A sum of squares for the XY model on the complete bipartite graph of 3 + 3 sites

Each site has a spin ½ with Pauli matrices X, Y, Z, and a string is a product of these. Enclose the lowest eigenvalue E₀ of
  (a) H = 3X₁X₄ + 3X₁X₅ + 3X₁X₆ + 3X₂X₄ + 3X₂X₅ + 3X₂X₆ + 3X₃X₄ + 3X₃X₅ + 3X₃X₆ + Y₁Y₄ + Y₁Y₅ + Y₁Y₆ + Y₂Y₄ + Y₂Y₅ + Y₂Y₆ + Y₃Y₄ + Y₃Y₅ + Y₃Y₆
  (b) H = X₁X₄ + X₁X₅ + X₁X₆ + X₂X₄ + X₂X₅ + X₂X₆ + X₃X₄ + X₃X₅ + X₃X₆ + Y₁Y₄ + Y₁Y₅ + Y₁Y₆ + Y₂Y₄ + Y₂Y₅ + Y₂Y₆ + Y₃Y₄ + Y₃Y₅ + Y₃Y₆

Bounds are rounded outwards (lower ones down, upper ones up). Unless stated otherwise, percentages come from the rounded numbers as printed.

(a) Giving each term its own lowest eigenvalue, E₀ ≥ −36. The aim is to write the energy as a constant plus squares A†A, whose means cannot be negative. H is unchanged by the site permutations (1 4 2 5 3 6) and (1 2). Average the ground state over the group that these generate, and write ≃ between operators that then have equal means. Then H ≃ 27X₁X₄ + 9Y₁Y₄. In A†A, two strings with real coefficients leave a cross term only if they commute, and a relative factor i reverses that. Take
  A₁ = 3Y₃Y₄ − Y₃Y₅ − 3iX₂Y₃Z₄ − 2iY₁X₃Z₅
    A₁†A₁ = 23 − 6Y₄Y₅ + 18X₂X₄ − 12Y₁Z₃Y₄Z₅ ≃ 23 − 6Y₁Y₂ + 18X₁X₄ − 12Y₁Z₂Y₄Z₅
  A₂ = 8 + 8X₁X₄ + Y₁Y₅ + Y₁Y₆ + iX₁Y₃Z₄
    A₂†A₂ = 131 + 128X₁X₄ + 16Y₁Y₅ + 16Y₁Y₆ + 16Y₃Y₄ + 2Y₅Y₆ + 2Z₁Y₃Z₄Y₅ + 2Z₁Y₃Z₄Y₆ ≃ 131 + 128X₁X₄ + 48Y₁Y₄ + 2Y₁Y₂ + 4Y₁Z₂Y₄Z₅
Let W = A₁†A₁ + 3A₂†A₂, and compare it with the energy term by term:
operator | coefficient in W | in 16H
X₁X₄ | 18 + 3·128 = 402 | 432
Y₁Y₄ | 3·48 = 144 | 144
Y₁Y₂ | −6 + 3·2 = 0 | 0
Y₁Z₂Y₄Z₅ | −12 + 3·4 = 0 | 0
1 | 23 + 3·131 = 416 | 0
So 16H ≃ W − 416 + 30X₁X₄. As ⟨W⟩ ≥ 0 and no string's mean exceeds 1 in size, E₀ ≥ (−416 − 30)/16 = −223/8 = −27.875.

For an upper bound, take the uniform mixture with X₁X₄ = X₃X₄ = X₁X₅ = X₂X₅ = X₂X₆ = −1. Only products of the fixed strings have nonzero means, so ⟨X₁X₆⟩ = ⟨X₂X₄⟩ = ⟨X₃X₅⟩ = ⟨X₃X₆⟩ = −1, ⟨Y₁Y₄⟩ = ⟨Y₁Y₅⟩ = ⟨Y₁Y₆⟩ = ⟨Y₂Y₄⟩ = ⟨Y₂Y₅⟩ = ⟨Y₂Y₆⟩ = ⟨Y₃Y₄⟩ = ⟨Y₃Y₅⟩ = ⟨Y₃Y₆⟩ = 0. This gives ⟨H⟩ = 3·(−1) + 3·(−1) + 3·(−1) + 3·(−1) + 3·(−1) + 3·(−1) + 3·(−1) + 3·(−1) + 3·(−1) = −27.

Hence −27.875 ≤ E₀ ≤ −27, a gap of 3.2% of the trial energy's depth below the spectrum's mean (at 0). Numerically (uncertified) E₀ ≈ −27.4560, so the upper bound has 52% of the slack. Of the unrounded lower bound's slack in the ground state, in shares rounded to add up, the squares in turn hold 59%, 32%, and the leftover terms 9%.

(b) Term by term, E₀ ≥ −18. Average as before. Then H ≃ 9X₁X₄ + 9Y₁Y₄. Take
  A₁ = 5 + 4X₂X₆ + Y₁Y₅ + 2Y₁Y₆ − Y₂Y₆ − Y₃Y₅ + 3Y₃Y₆ + 2iY₁X₂Z₅ − 3iY₁X₃Z₅ + 2iY₂X₃Z₅
    A₁†A₁ = 74 + 40X₂X₆ + 10Y₁Y₅ + 20Y₁Y₆ − 10Y₂Y₆ − 10Y₃Y₅ + 30Y₃Y₆ + 8Y₁X₂Y₅X₆ + 8Z₂Z₆ − 8X₂Y₃Y₅X₆ − 16Z₂X₃Z₅X₆ − 2Y₅Y₆ − 2Y₁Y₂Y₅Y₆ + 10Y₁Y₃ + 2Y₁Y₃Y₅Y₆ − 4X₂X₅ + 6X₃X₅ − 4Y₁Y₂X₃X₅ − 16Y₁Y₂ + 2Y₂Y₃Y₅Y₆ − 6Y₂Y₃ − 4Y₁Z₂Z₅Y₆ + 4Y₁X₂Y₃X₅ − 18Y₁Z₃Z₅Y₆ + 12Y₂Z₃Z₅Y₆ − 12X₂X₃ ≃ 74 + 42X₁X₄ + 40Y₁Y₄ + 8Z₁Z₄ − 16Z₁X₂Z₄X₅ − 14Y₁Y₂ + 2Y₁Y₂Y₄Y₅ − 10Y₁Z₂Y₄Z₅ − 12X₁X₂
  A₂ = 7X₁ + 7X₆ + 2iZ₁Y₄ + iZ₁Y₅ + 4iY₂Z₆ + iY₃Z₆
    A₂†A₂ = 120 + 98X₁X₆ + 28Y₁Y₄ + 14Y₁Y₅ + 56Y₂Y₆ + 14Y₃Y₆ + 4Y₄Y₅ + 16Z₁Y₂Y₄Z₆ + 4Z₁Y₃Y₄Z₆ + 8Z₁Y₂Y₅Z₆ + 2Z₁Y₃Y₅Z₆ + 8Y₂Y₃ ≃ 120 + 98X₁X₄ + 112Y₁Y₄ + 12Y₁Y₂ + 30Y₁Z₂Y₄Z₅
  A₃ = 2Y₅ + 8Y₆ + 10Y₃ − 4iZ₃X₄ − 2iZ₃X₅ − iZ₃X₆ − 2iX₁Z₆ − 2iX₂Z₆
    A₃†A₃ = 197 + 32Y₅Y₆ + 40Y₃Y₅ − 8Z₃Z₅ + 160Y₃Y₆ − 16Z₃Z₆ + 32X₁X₆ + 32X₂X₆ + 80X₃X₄ + 40X₃X₅ + 20X₃X₆ + 16X₄X₅ + 8X₄X₆ + 16X₁Z₃X₄Z₆ + 16X₂Z₃X₄Z₆ + 4X₅X₆ + 8X₁Z₃X₅Z₆ + 8X₂Z₃X₅Z₆ + 8X₁X₂ ≃ 197 + 32Y₁Y₂ + 200Y₁Y₄ − 24Z₁Z₄ + 204X₁X₄ + 36X₁X₂ + 48Z₁X₂Z₄X₅
Let W = 3A₁†A₁ + A₂†A₂ + A₃†A₃:
operator | in W | in 48H
X₁X₄ | 3·42 + 98 + 204 = 428 | 432
Y₁Y₄ | 3·40 + 112 + 200 = 432 | 432
Z₁Z₄ | 3·8 − 24 = 0 | 0
Z₁X₂Z₄X₅ | 3·(−16) + 48 = 0 | 0
Y₁Y₂ | 3·(−14) + 12 + 32 = 2 | 0
Y₁Y₂Y₄Y₅ | 3·2 = 6 | 0
Y₁Z₂Y₄Z₅ | 3·(−10) + 30 = 0 | 0
X₁X₂ | 3·(−12) + 36 = 0 | 0
1 | 3·74 + 120 + 197 = 539 | 0
So 48H ≃ W − 539 + 4X₁X₄ − 2Y₁Y₂ − 6Y₁Y₂Y₄Y₅. Thus E₀ ≥ (−539 − 4 − 2 − 6)/48 = −551/48 ≥ −11.4792.

For an upper bound, start from the state with X₁X₄ = Y₁Y₄ = X₂X₅ = Y₂Y₅ = X₃X₆ = Y₃Y₆ = −1. With c = cos θ and s = sin θ, U = exp(iθG/2) has U†PU = cP + i·sPG if P anticommutes with G. Apply U in turn for
  G = Z₁Y₄X₆, c₁ = 21/29, s₁ = 20/29
  G = Z₂Y₅X₆, c₂ = 3/5, s₂ = 4/5
  G = Z₁Y₄X₅, c₃ = 15/17, s₃ = 8/17
  G = Y₁X₃Z₆, c₄ = 12/13, s₄ = −5/13
Only products of the fixed strings have nonzero means in the starting state, so ⟨X₁X₄⟩ = ⟨X₃X₆⟩ = −c₄ = −12/13, ⟨X₁X₅⟩ = −s₁s₂c₃c₄ − c₁s₃c₄ = −288/377, ⟨X₁X₆⟩ = ⟨X₃X₄⟩ = −s₁c₃ − c₁s₂s₃ = −2172/2465, ⟨X₂X₄⟩ = −s₁s₂c₃ − c₁s₃ = −24/29, ⟨X₂X₅⟩ = −1, ⟨X₂X₆⟩ = −s₂c₄ = −48/65, ⟨X₃X₅⟩ = −s₂ = −4/5, ⟨Y₁Y₄⟩ = −c₁c₃ + s₁s₂s₃ = −11/29, ⟨Y₁Y₅⟩ = ⟨Y₂Y₄⟩ = ⟨Y₂Y₆⟩ = ⟨Y₃Y₅⟩ = 0, ⟨Y₁Y₆⟩ = s₄ = −5/13, ⟨Y₂Y₅⟩ = −c₂c₃ = −9/17, ⟨Y₃Y₄⟩ = c₂c₃s₄ = −45/221, ⟨Y₃Y₆⟩ = −c₁c₂ = −63/145. This gives ⟨H⟩ = −12/13 − 288/377 − 2172/2465 − 24/29 − 1 − 48/65 − 2172/2465 − 4/5 − 12/13 − 11/29 − 5/13 − 9/17 − 45/221 − 63/145 ≤ −9.6698.

Hence −11.4792 ≤ E₀ ≤ −9.6698, a gap of 19% of the trial energy's depth below the spectrum's mean (at 0). Numerically E₀ ≈ −11.2111, so the upper bound has 85% of the slack. The squares hold 24%, 29%, 10%, and the leftover terms 37%.